Delsarte–Yudin bounds for 59 pure states on ℂP³ with the inverse-cube repulsion 1/r³

N = 59 pure states of a system with 4 levels act as classical particles. Unit vectors x and y have the distance r = √(1 − |⟨x,y⟩|²). The energy E sums 1/r³ over all 1711 pairs, and E₀ is its minimum.

Bounds are rounded outwards (lower ones down, upper ones up). Gaps come from the printed bounds.

With t = |⟨x,y⟩|², a pair has f(t) = 1/(1 − t)^(3/2). The zonal polynomials of ℂP³ are P₁ = (4t − 1)/3, P₂ = (15t² − 10t + 1)/6, P₃ = (56t³ − 63t² + 18t − 1)/10, P₄ = (210t⁴ − 336t³ + 168t² − 28t + 1)/15, … By the addition theorem, each structure factor S_k = 1 + (2/59) Σ_pairs P_k(t) is a sum of squares. For h = Σ c_k P_k,
E = 1740.5 c₀ − 29.5 h(1) + Σ_pairs (f − h) + 29.5 Σ_(k≥1) c_k S_k,
so E₀ ≥ 1740.5 c₀ − 29.5 h(1) if h ≤ f and c₁, c₂, … ≥ 0.

Where should h touch f? The uniform moments are ⟨t^j⟩ = 1/4, 1/10, 1/20, 1/35, … If S₁ to S_m vanished, a particle's 58 partners would have Σ t^j = 59⟨t^j⟩ − 1 = 55/4, 49/10, 39/20, 24/35, … up to j = m. Rule m, the Gauss or Radau quadrature for these sums, puts w partners at each root t of a polynomial. As f's derivatives are nonnegative, its Hermite interpolant there is an h ≤ f. Each has c_k ≥ 0, and proves E₀ ≥ 29.5 Σ w f. The last column is the rule's own 1 + Σ w P_(m+1)(t), which no real configuration can make negative. All entries are calculated from the unrounded t and w.
m | polynomial | t (w) | f(t) | lower bound | S_(m+1)
1 | 232t − 55 | 0.237 (58) | 1.501 | 2567 | −4.1
2 | t(275t − 98) | 0 (19.42), 0.356 (38.58) | 1.000, 1.937 | 2777.0 | −1.1
3 | 645t² − 310t + 19 | 0.072 (29.56), 0.409 (28.44) | 1.119, 2.198 | 2819.95 | 1.5
At m = 4, the rule has a root outside (0, 1). Rule 3 has S₅ = 1.8, S₆ = 0.034, S₇ = 1.3, S₈ = 1.2, S₉ = 0.87, and nothing negative up to k = 16, so by duality those degrees add nothing.

For an explicit h of degree 3, round the nodes to 0.1, 0.1, 0.4, 0.4 (doubled where h is tangent). Calculated unrounded and shown to 5 decimals, f's divided differences are
order 0: 1.17121, 1.17121, 2.15166, 2.15166
order 1: 1.95202, 3.26814, 5.37914
order 2: 4.38707, 7.03666
order 3: 8.83197
h = 1.17121 + 1.95202(t − 0.1) + 4.38707(t − 0.1)² + 8.83197(t − 0.1)²(t − 0.4)
= 0.98455 + 1.86949t − 0.91211t² + 8.83197t³
= 1.80231 + 3.78491 P₁ + 3.60954 P₂ + 1.57714 P₃.
Here f − h = (t − 0.1)²(t − 0.4)² f⁽⁴⁾(ξ)/24 ≥ 0, h(1) = 10.7739 and E₀ ≥ 2819.0.

The best of 1000 numerical descents has, numerically, 39 kinds of site, with t from 4×10⁻⁷ to 0.518. Its verified energy gives 2819.95 ≤ E₀ ≤ 2827.45. Random positions average 3422.0, so the correlation energy (the amount that the upper bound saves) is 594.6. Relative to the correlation energy, the gap is 44% at degree 1, 8.5% at 2 and 1.3% at 3.

Of the remaining gap of 7.50, Σ (f − h) supplies 93.2% (all shares are uncertified, and from unrounded values). Here the trial's pairs are assigned to the relaxed optimum's nearest shell in t:
r | partners, relaxed | partners, trial | share of gap
0.769 | 28.4 | 28.27 | 55.3%
0.963 | 29.6 | 29.73 | 37.9%
The S_k supply 6.8%. Forbidding P_k at degree 3 adds the last column to the relative gap. A 0 means zero within the solvers' tolerance.
k | c_k | relaxed S_k | trial S_k | share of gap | loss
1 | 3.78 | 0 | 9.1×10⁻⁶ | under 0.1% | 160%
2 | 3.62 | 0 | 0.0017 | 2.5% | 42%
3 | 1.52 | 0 | 0.0072 | 4.3% | 7.2%

No slack term can exceed the gap, so a ground state has every r ≥ 0.4 (by interval bounds on the last f − h; the trial's least is 0.694) and S₁ ≤ 7.50/(29.5c₁) ≤ 0.068.